Bounds on the charge gap of an acyclic C₁₀H₁₂ non-Kekulé diradical in the Hubbard model

The molecule is C₁₀H₁₂, with the SMILES [CH2]C(=C)C=CC=CC([CH2])=C. Its 10 carbons, numbered in that order, have one π orbital each, and the nine bonds are 1–2–3, 4–5–6–7–8–9, 2–4 and 8–10. The Hamiltonian is H = −t Σ hᵢⱼ + U Σ nᵢ↑nᵢ↓, where hᵢⱼ = Σσ (c†ᵢσ cⱼσ + h.c.) hops along a bond. Here t = 1 and U = 4, so energies are in units of t.

E(N) is the lowest energy of this finite lattice model with N π electrons and any spin. We bound Δ = E(11) + E(9) − 2E(10), the model's ionization energy less its electron affinity.

Bounds are rounded outwards (lower ones down, upper ones up). Differences and percentages come from the printed numbers.

The Hückel levels are ±2, ±1.802, ±1.247, ±0.445 and 0 (twice), so 10 free electrons leave an open shell, with two in the two orbitals at 0. The graph is bipartite, so particle–hole symmetry gives E(11) = E(9) + 4.

energy | N = 9 | N = 10 | N = 11 | second difference
free electrons | −10.988 | −10.988 | −10.988 | 0.000
least interaction energy | 0 | 0 | 4 | 4
best determinant found (upper bounds) | −5.005 | −4.181 | −1.005 | 2.352
Lanczos vector (upper bounds) | −6.061 | −5.028 | −2.061 | 1.934

The Lanczos vectors have spins 3/2, 0 and 3/2. To prove Δ > 0, lower bounds on E(9) and E(11) must add up to more than 2×(−5.028) = −10.056. For each N we minimize ⟨H⟩ over moments for which ⟨A†B⟩ is a positive semidefinite matrix and ⟨A†(Σnᵢ − N)⟩ = 0, averaging over the eight permutations of the atoms that preserve H, and verify the dual solution in interval arithmetic. For N = 9 and 11 every multiplet has a member with total Sᶻ = ½, so that is fixed too. Rung 0 draws A and B from 1, cᵢσ, nᵢ, nᵢ↑nᵢ↓, cᵢ↑cᵢ↓ and the spins Sᵢ, and each later rung adds a family, all together with adjoints, spin-rotated images and i ↔ j.

rung | added | most moments | seconds | E(9) ≥ | E(10) ≥ | E(11) ≥ | Δ ≥ | Δ ≤
0 | – | 218 | 0.5 | −10.988 | −10.988 | −6.988 | −7.920 | 13.854
1 | nᵢ↓cᵢ↑ on the 10 atoms | 310 | 0.5 | −7.268 | −5.980 | −3.268 | −0.480 | 3.838
2 | Sᶻᵢcⱼ↑ + S⁻ᵢcⱼ↓ on the 9 bonds | 586 | 1.3 | −6.659 | −5.428 | −2.659 | 0.738 | 2.734
3 | Sᶻᵢcₖ↑ + S⁻ᵢcₖ↓ on the 10 pairs i, k two bonds apart | 1044 | 4.4 | −6.464 | −5.176 | −2.464 | 1.128 | 2.230
4 | nᵢcⱼ↑ on the 9 bonds | 1565 | 12 | −6.401 | −5.166 | −2.401 | 1.254 | 2.210
5 | c†c and cc on all 45 pairs (the D, Q and G conditions) | 3068 | 90 | −6.381 | −5.141 | −2.381 | 1.294 | 2.160
6 | c†ⱼ↓cᵢ↑cᵢ↓ on the 9 bonds | 3623 | 118 | −6.280 | −5.124 | −2.280 | 1.496 | 2.126

Rung 2 is the first to prove Δ > 0. By the last, 10 electrons are favoured over both 9 and 11 for every chemical potential between −5.028 + 6.280 = 1.252 and −2.280 + 5.028 = 2.748. Rung 3 shows that the determinants' 2.352 is too high. The last brackets on the three energies are 0.219, 0.096 and 0.219 wide, which makes that on Δ 0.630 wide, or 33% of the trial states' |Δ|.

Rung 4 gives these bounds when it is told less about the sector.

rung 4 with | E(9) ≥ | E(10) ≥ | E(11) ≥ | Δ ≥ | Δ ≤
no condition on Sᶻ | −6.408 | −5.166 | −2.408 | 1.240 | 2.210
only ⟨Σnᵢ⟩ = N | −6.408 | −5.166 | −2.408 | 1.240 | 2.210

These are some of the last rung's uncertified moments, with the symmetry-averaged trial states' in brackets.

moment | N = 9 | N = 10 | N = 11
⟨n₁⟩ | 0.923 (0.954) | 1.000 (1.000) | 1.077 (1.046)
⟨n₂⟩ | 0.896 (0.919) | 1.000 (1.000) | 1.104 (1.081)
⟨n₄⟩ | 0.876 (0.834) | 1.000 (1.000) | 1.124 (1.166)
⟨n₅⟩ | 0.882 (0.839) | 1.000 (1.000) | 1.118 (1.161)
Σ⟨nᵢ↑nᵢ↓⟩ | 0.623 (0.661) | 0.846 (0.857) | 1.623 (1.661)

For other values of U rung 4 gives:

U | E(9) | E(10) | E(11) | Δ ≥ | trial Δ | Δ ≤
1 | [−9.265, −9.193] | [−8.976, −8.947] | [−8.265, −8.193] | 0.364 | 0.508 | 0.566
2 | [−8.014, −7.791] | [−7.380, −7.302] | [−6.014, −5.791] | 0.576 | 1.022 | 1.178
8 | [−4.803, −4.373] | [−3.005, −2.889] | [3.197, 3.627] | 4.172 | 5.032 | 5.264
16 | [−3.635, −3.245] | [−1.563, −1.507] | [12.365, 12.755] | 11.744 | 12.524 | 12.636